Inner projections for two charged anyons with statistics parameter 1/3 in a trap

Two anyons in a plane gain the phase exp(iπα), α = 1/3, on exchange, and their wavefunction vanishes at contact. They have H = ½(p₁² + p₂² + r₁² + r₂²) + V in oscillator units, with V = 2/r at distance r. E is the second level with relative angular momentum 2 + α and an unexcited centre of mass.

Bounds are rounded outwards (lower ones down, upper ones up). Gaps come from the printed numbers.

Write the state as f(r) times the free r^(7/3) exp(−r²/4). On f, H = 13/3 + K + V, and means ⟨…⟩ have the weight r^(17/3) exp(−r²/2). Here Krᵏ = k rᵏ − k(k + 14/3) rᵏ⁻², so Kr = −(17/3)/r + r and Kr² = −40/3 + 2r². Its levels are 0, 2, 4, 6, … ⟨Krᵏ⟩ = 0 and ⟨r⟩ = μ = √2 Γ(23/6)/Γ(10/3) ≈ 2.487298 give ⟨r⁻¹⟩ = (3/17)μ, ⟨r²⟩ = 20/3, ⟨r³⟩ = (23/3)μ, ⟨r⁴⟩ = 520/9 and ⟨r⁵⟩ = (667/9)μ.

Schwarz's inequality gives V ≥ |g⟩⟨g|/⟨g²/V⟩ for any g. Choosing g = (K − ε)f makes this weaker repulsion solvable: it lifts as many of K's levels above ε as the quadratic form G = ⟨fg⟩ + ⟨g²/V⟩ has negative directions. Try f = 1 − (3/20)r², with Kf = 2 − (3/10)r² and 1/V = r/2:
⟨f²⟩ = ⟨1 − (3/10)r² + (9/400)r⁴⟩ = 1 − 2 + 13/10 = 3/10
⟨rf²⟩ = ⟨r − (3/10)r³ + (9/400)r⁵⟩ = μ − (23/10)μ + (667/400)μ = (147/400)μ.
So G ≈ 0.45704(ε − 2)² − 0.30000(ε − 2), negative from 2.000 to 2.656. Hence E − 13/3 ≥ 2.656.

At ε = 2.777, one of two levels must be lifted:
f = 1 + 1.14r − 0.555r²
g = −6.46/r + 4.623 − 2.02578r + 0.431235r²
⟨fg⟩ ≈ ⟨−6.46/r − 2.7414 + 6.82974r − 4.4439192r² + 1.6159158r³ − 0.23933543r⁴⟩ ≈ −1.2294
⟨g²/V⟩ ≈ ⟨20.8658/r − 29.86458 + 23.772603r − 12.150959r² + 4.0454917r³ − 0.87358724r⁴ + 0.092981813r⁵⟩ ≈ 1.2280.
G ≈ −0.0014 < 0, so E − 13/3 ≥ 2.777. Bazley's projection on 2, 3, 4, 8 and 16 of K's eigenfunctions gives 2.718, 2.770, 2.7815, 2.7889 and 2.79005.

Building f from the first n of 1, r, r², …, with Rayleigh–Ritz in the same, encloses E − 13/3. Gaps are relative to V's shift of this level, about 0.790.
n | lower | upper | gap | time
3 | 2.777 | 2.794 | 2.2% | 20 ms
4 | 2.790234 | 2.790247 | 0.0016% | 20 ms
6 | 2.7902452024 | 2.7902452058 | 4.3×10⁻⁷% | 20 ms
So 7.1235785357 ≤ E ≤ 7.1235785392.